Binary alloy on the hcp lattice, with V₁, V₁′, V₃ and V₄′

The infinite hcp lattice consists of the integer points (x, y, z) with x − y ≡ 0 mod 3 for even z and x − y ≡ 1 mod 3 for odd z, with metric R² = x² + xy + y² + 2z². Each site has an occupation n = 0 or 1, and H = Σ V nᵢnⱼ, counting each pair once, with couplings labelled by symmetry class. A solute atom has n = 1, and a host atom n = 0.

class | R² | example | pairs per site
1 | 3 | (0,0,0) to (1,1,0), Δz = 0 | 3
1′ | 3 | (0,0,0) to (1,0,1), Δz = ±1 | 3
3 | 8 | (0,0,0) to (0,0,2) | 1
4′ | 9 | (0,0,0) to (3,0,0), Δz = 0 | 3

Bound the least energy per site E₀ at each concentration θ from 0 to 1/2, for (V₁, V₁′, V₃, V₄′) = (5, −5, 1, 4), (−4, 1, 2, −3), (4, 4, −1, 2) and (10, 8, −7, −10).

With spatial averages θ = ⟨n⟩ and P = ⟨nᵢnⱼ⟩, the energy per site is E = 3V₁P₁ + 3V₁′P₁′ + V₃P₃ + 3V₄′P₄′. An inequality that holds in every state of a small cluster can be averaged over all the cluster's symmetry images. That makes it a linear constraint on these moments in any configuration, periodic or not. Below, a, b, c, … are the values on a cluster's sites, in order, and brackets give the classes of their pairs. Coexisting domains of two structures attain the chord between their points (θ, E). Kanamori's method proves a chord to be E₀ by writing E minus the chord as a sum of nonnegative terms.

For (5, −5, 1, 4), E = 15P₁ − 15P₁′ + P₃ + 12P₄′. A search of periodic cells suggests these structures, with moments (θ, P₁, P₁′, P₃, P₄′):
I: the pure host; (0, 0, 0, 0, 0); E = 0
II: solute atoms only at (0,0,0), (1,0,3), with periods (1,1,2), (1,1,−2), (−2,4,0) (8-site cell, space group C2/c); (1/4, 0, 1/12, 0, 0); E = −5/4
III: solute atoms only where x − y ≡ 0, 1 mod 9 (6-site cell, space group Cmcm); (1/3, 1/9, 2/9, 1/3, 0); E = −4/3
IV: solute atoms only where x + y + z ≡ 0 mod 2 (4-site cell, space group Pmmn); (1/2, 1/6, 1/3, 1/2, 1/6); E = 0

On the regular tetrahedron a (2,−1,0), b (0,0,0), c (1,1,0), d (1,0,1) [ab, ac, bc in class 1; ad, bd, cd in 1′], the integer N = a+b+c−d has ⟨N⟩ = 2θ and ⟨N²⟩ = 4θ + 6P₁ − 6P₁′, so N(N−1) ≥ 0 gives L₁ = θ + 3P₁ − 3P₁′ ≥ 0.
Chord I–II is exact, as E + 5θ = 5L₁ + P₃ + 12P₄′ ≥ 0.
On the centred triangle a (0,0,0), b (3,0,0), c (1,1,0), d (0,3,0) [ac, bc, cd in 1; ab, ad, bd in 4′], N = a+b+c+d has ⟨N⟩ = 4θ and ⟨N²⟩ = 4θ + 6P₁ + 6P₄′, so (N−1)(N−2) ≥ 0 gives L₂ = 1 − 4θ + 3P₁ + 3P₄′ ≥ 0.
On the triangular bipyramid a (1,0,−1), b (2,−1,0), c (0,0,0), d (1,1,0), e (1,0,1) [bc, bd, cd in 1; ab, ac, ad, be, ce, de in 1′; ae in 3], N = b+c+d−a−e has ⟨N⟩ = θ and ⟨N²⟩ = 5θ + 6P₁ − 12P₁′ + 2P₃, so N(N−1) ≥ 0 gives L₃ = 2θ + 3P₁ − 6P₁′ + P₃ ≥ 0.
Chord II–III is exact, as E − (−θ − 1) = 3L₁ + L₂ + L₃ + 9P₄′ ≥ 0.
On (0,0,0), (3,0,0), (0,3,0) [all pairs in class 4′], (a+b+c−1)(a+b+c−2) ≥ 0 gives L₄ = 1 − 3θ + 3P₄′ ≥ 0.
Chord III–IV is exact, as E − (8θ − 4) = 3L₁ + L₂ + L₃ + 3L₄ ≥ 0.

The formation energies E − 13θ are −9/2 (II), −17/3 (III) and −13/2 (IV). A linear program at fixed θ also bounds E₀, starting from the range that the one-site moment leaves each term alone (Fréchet's inequalities). The table gives its bound at the θ of II, III and IV as larger clusters are admitted, and the worst gap there, relative to the 13/4 by which IV beats a random arrangement with the same θ, which has E = 13/4.

θ | 1/4 | 1/3 | 1/2 | gap
each term alone (Fréchet) | −15/4 | −5 | −15/2 | 231%
plus L on ≤ 3 sites | −15/4 | −5 | −11/2 | 169%
plus L on ≤ 4 sites | −5/4 | −5/3 | −1/2 | 15%
plus L on ≤ 5 sites | −5/4 | −4/3 | 0 | 0

For (−4, 1, 2, −3), E = −12P₁ + 3P₁′ + 2P₃ − 9P₄′. The candidates are:
I: θ = 0, E = 0
V: solute atoms only where z ≡ 0 mod 3 (6-site cell, space group P6₃/mmc); (1/3, 1/3, 0, 0, 1/3); E = −7
VI: solute atoms only where z ≡ 0, 3 mod 4 (4-site cell, space group P-3m1); (1/2, 1/2, 1/4, 0, 1/2); E = −39/4

On (0,0,0), (1,1,0) [in class 1], L₅ = ⟨a(1−b)⟩ = θ − P₁ ≥ 0.
On (0,0,0), (3,0,0) [in class 4′], L₆ = ⟨a(1−b)⟩ = θ − P₄′ ≥ 0.
Chord I–V is exact, as E + 21θ = 12L₅ + 9L₆ + 3P₁′ + 2P₃ ≥ 0.
On (0,0,0), (1,0,1), (0,0,2) [ab, bc in 1′; ac in 3], (a+b+c−1)(a+b+c−2) ≥ 0 gives L₇ = 1 − 3θ + 2P₁′ + P₃ ≥ 0.
Chord V–VI is exact, as E − (−(33/2)θ − 3/2) = 12L₅ + 9L₆ + (3/2)L₇ + (1/2)P₃ ≥ 0.
The formation energies E + 16θ are −5/3 (V) and −7/4 (VI). At θ = 1/2 the linear program's bound, with Fréchet's inequalities always kept, drops from −39/4 to −21/2 without L₇. No other single L matters there.

For (4, 4, −1, 2), E = 12P₁ + 12P₁′ − P₃ + 6P₄′. The candidates are:
I: θ = 0, E = 0
VII: solute atoms only at (0,0,0), (0,2,1), with periods (0,0,2), (2,2,0), (−2,4,0) (8-site cell, D0₁₉ order); (1/4, 0, 0, 1/4, 0); E = −1/4
VIII: solute atoms only where x − y ≡ 0, 4 mod 9 (6-site cell, space group Cmcm); (1/3, 1/9, 0, 1/3, 0); E = 1
IX: solute atoms only where x + y ≡ 0 mod 2 (4-site cell, B19 order); (1/2, 1/6, 1/6, 1/2, 1/6); E = 9/2

On (0,0,0), (0,0,2) [in class 3], L₈ = ⟨b(1−a)⟩ = θ − P₃ ≥ 0.
Chord I–VII is exact, as E + θ = L₈ + 12P₁ + 12P₁′ + 6P₄′ ≥ 0.
On the sites of L₁, N = a+b+c+d has ⟨N⟩ = 4θ and ⟨N²⟩ = 4θ + 6P₁ + 6P₁′, so (N−1)(N−2) ≥ 0 gives L₉ = 1 − 4θ + 3P₁ + 3P₁′ ≥ 0.
Chord VII–VIII is exact, as E − (15θ − 4) = L₈ + 4L₉ + 6P₄′ ≥ 0.
Chord VIII–IX is exact, as E − (21θ − 6) = 2L₄ + L₈ + 4L₉ ≥ 0.
The formation energies E − 29θ are −15/2 (VII), −26/3 (VIII) and −10 (IX). At θ = 1/2 the linear program's bound drops from 9/2 to 7/2 without L₄ and 3/2 without L₉. No other single L matters there.

For (10, 8, −7, −10), E = 30P₁ + 24P₁′ − 7P₃ − 30P₄′. The candidates are:
I: θ = 0, E = 0
X: solute atoms only where 2x + 3z ≡ 0 mod 6 (6-site cell, space group P-62m); (1/6, 0, 0, 1/6, 1/6); E = −37/6
XI: solute atoms only where x + y ≡ 0 mod 3 (6-site cell, space group Cmcm); (1/3, 0, 1/9, 1/3, 1/3); E = −29/3
XII: solute atoms only where 2x + 3z ≡ 0, 1, 3 mod 6 (6-site cell, space group Amm2); (1/2, 1/6, 2/9, 1/2, 1/2); E = −49/6

Chord I–X is exact, as E + 37θ = 30L₆ + 7L₈ + 30P₁ + 24P₁′ ≥ 0.
On a (0,0,0), b (1,1,0), c (−1,2,0), d (0,3,0), e (1,0,1), f (−1,1,1), g (0,2,1), add these lines, whose means follow the arrows:
  2a − (b + c + e + f + g) → −3θ
  ab + ac + bc + ef + eg + fg → 6P₁
  3dg + ae + af + be + bg + cf + cg → 9P₁′
  −3ad → −3P₄′
  bf + ce − 2ag → 0, in a further class 2, with R² = 6
Over 2⁷ states the least sum is −1, so L₁₀ = 1 − 3θ + 6P₁ + 9P₁′ − 3P₄′ ≥ 0.
Chord X–XI is exact, as E − (−21θ − 8/3) = 22L₆ + 7L₈ + (8/3)L₁₀ + 14P₁ ≥ 0.
On (0,0,0), (1,1,0), (−1,2,0) [all pairs in class 1], (a+b+c−1)(a+b+c−2) ≥ 0 gives L₁₁ = 1 − 3θ + 3P₁ ≥ 0.
On the sites of L₁₀, add:
  a − 2(b + c + e + f + g) → −9θ
  ab + ac + bc + ef + eg + fg → 6P₁
  3dg + ae + af + be + bg + cf + cg → 9P₁′
  −3ad → −3P₄′
  bf + ce − 2ag → 0, in class 2
Over 2⁷ states the least sum is −3, so L₁₂ = 1 − 3θ + 2P₁ + 3P₁′ − P₄′ ≥ 0.
Chord XI–XII is exact, as E − (9θ − 38/3) = 22L₆ + 7L₈ + (14/3)L₁₁ + 8L₁₂ ≥ 0.
The formation energies E − 17θ are −9 (X), −46/3 (XI) and −50/3 (XII). At θ = 1/2 the linear program's bound drops from −49/6 to −91/10 without L₁₁ and −19/2 without L₁₂. No other single L matters there.

The searches whose results were kept took 0.2 s, with candidate clusters and inequalities already listed.